The Neumann gap of a polyomino of 20 squares

· · · · A · ·
· · · B C · ·
· · · D E · ·
· · · F · · ·
G H I J K L ·
M · · N O P Q
· · R S T · ·

With ∂ψ/∂n = 0 on the boundary of these 20 unit squares, the continuum −∇² has λ₁ = 0. Bound λ₂. Where does the comparison with a graph lose?

Bounds are rounded outwards (lower ones down, upper ones up). Widths come from the printed bounds.

Let m be the mean of ψ on a square. Over adjacent pairs, Σ(m − m′)² ≤ ∫|∇ψ|², and the variance within the squares is at most ∫|∇ψ|²/π². Adding the variances between and within them gives 1/λ₂ ≤ 1/a + 1/π², where a is the gap of the squares' graph Laplacian.

Dropping CE, NO, OP and ST leaves a tree. Join every pair of squares by its path. By Cauchy–Schwarz, 20/a is at most the largest total length of the paths through one link.

link | smaller side | sizes | each side's summed distances to it | total length
FJ | ABCDEF | 6, 14 | 12, 31 | 6×14 + 14×12 + 6×31 = 438
JK | KLOPQT | 6, 14 | 9, 34 | 6×14 + 14×9 + 6×34 = 414
DF | ABCDE | 5, 15 | 7, 45 | 5×15 + 15×7 + 5×45 = 405
IJ | GHIM | 4, 16 | 6, 39 | 4×16 + 16×6 + 4×39 = 316
BD | ABC | 3, 17 | 3, 61 | 3×17 + 17×3 + 3×61 = 285
HI | GHM | 3, 17 | 3, 55 | 3×17 + 17×3 + 3×55 = 267
KL | LPQ | 3, 17 | 3, 51 | 3×17 + 17×3 + 3×51 = 255
JN | NRS | 3, 17 | 3, 43 | 3×17 + 17×3 + 3×43 = 231
BC | AC | 2, 18 | 1, 78 | 2×18 + 18×1 + 2×78 = 210
GH | GM | 2, 18 | 1, 72 | 2×18 + 18×1 + 2×72 = 198
LP | PQ | 2, 18 | 1, 68 | 2×18 + 18×1 + 2×68 = 190
NS | RS | 2, 18 | 1, 60 | 2×18 + 18×1 + 2×60 = 174
KO | OT | 2, 18 | 1, 54 | 2×18 + 18×1 + 2×54 = 162
AC | A | 1, 19 | 0, 96 | 19 + 96 = 115
GM | M | 1, 19 | 0, 90 | 19 + 90 = 109
PQ | Q | 1, 19 | 0, 86 | 19 + 86 = 105
RS | R | 1, 19 | 0, 78 | 19 + 78 = 97
OT | T | 1, 19 | 0, 72 | 19 + 72 = 91
DE | E | 1, 19 | 0, 66 | 19 + 66 = 85

So a ≥ 10/219 and λ₂ ≥ 0.0454. The full Laplacian has the diagonal (1, 2, 3, 3, 2, 2, 2, 2, 2, 4, 3, 2, 1, 3, 4, 3, 1, 1, 3, 2). With 0.0898 taken off it, the pivots are 0.910, 1.91, 1.29, 2.17, 0.224, −0.419, 1.91, 1.39, 1.19, 5.46, 2.73, 1.54, 0.049, 2.63, 2.97, 1.71, 0.326, 0.910, 1.30, 0.0043. Only F's is negative, so a > 0.0898 and λ₂ ≥ 0.0889. From above, try a bilinear ψ with these corner values:

  ·   ·   ·   ·  24  24   ·   ·
  ·   ·   ·  21  22  23   ·   ·
  ·   ·   ·  18  19  20   ·   ·
  ·   ·   ·  11  13  19   ·   ·
−11  −9  −7   0  −1  −6  −7   ·
−11 −10  −6  −5  −6  −7  −8  −9
−11 −11  −9  −8  −8  −8  −8  −9
  ·   ·  −9  −9  −8  −8   ·   ·

Summed from A to T, ∫|∇ψ|² = (16 + 60 + 60 + 268 + 172 + 948 + 16 + 58 + 156 + 156 + 124 + 12 + 4 + 40 + 16 + 4 + 6 + 4 + 4 + 0)/6 = 354, ∫ψ² = (19468 + 14430 + 15906 + 8506 + 11422 + 1662 + 3790 + 2332 + 798 + 402 + 958 + 1770 + 4162 + 1660 + 1900 + 2164 + 2604 + 2758 + 2452 + 2304)/36 = 2818 and ∫ψ = −3/4. Without its mean, ψ gives λ₂ ≤ 0.126. On triangles of diameter h, Crouzeix–Raviart elements with Liu's correction, and conforming linear ones, give these lower and upper bounds:

h | edges | lower | upper | width/upper | time
1 | 137 | 0.098 | 0.126 | 22% | 8 ms
1/2 | 514 | 0.105 | 0.117 | 10% | 20 ms
1/4 | 1988 | 0.1084 | 0.1128 | 3.9% | 30 ms
1/8 | 7816 | 0.1096 | 0.1114 | 1.6% | 0.3 s (also bounding λ₃ to λ₆)

Test each step on an accurate normalized trial state, of energy 0.1105 (uncertified). Its Σ(m − m′)² is 0.0910, which is 82% of that energy. Its means carry 99.2% of the norm, and their Rayleigh quotient on the graph is 0.0917, against a ≈ 0.0899. The largest jumps in m are 0.18 at DF, 0.17 at FJ, 0.080 at BD and 0.065 at HI.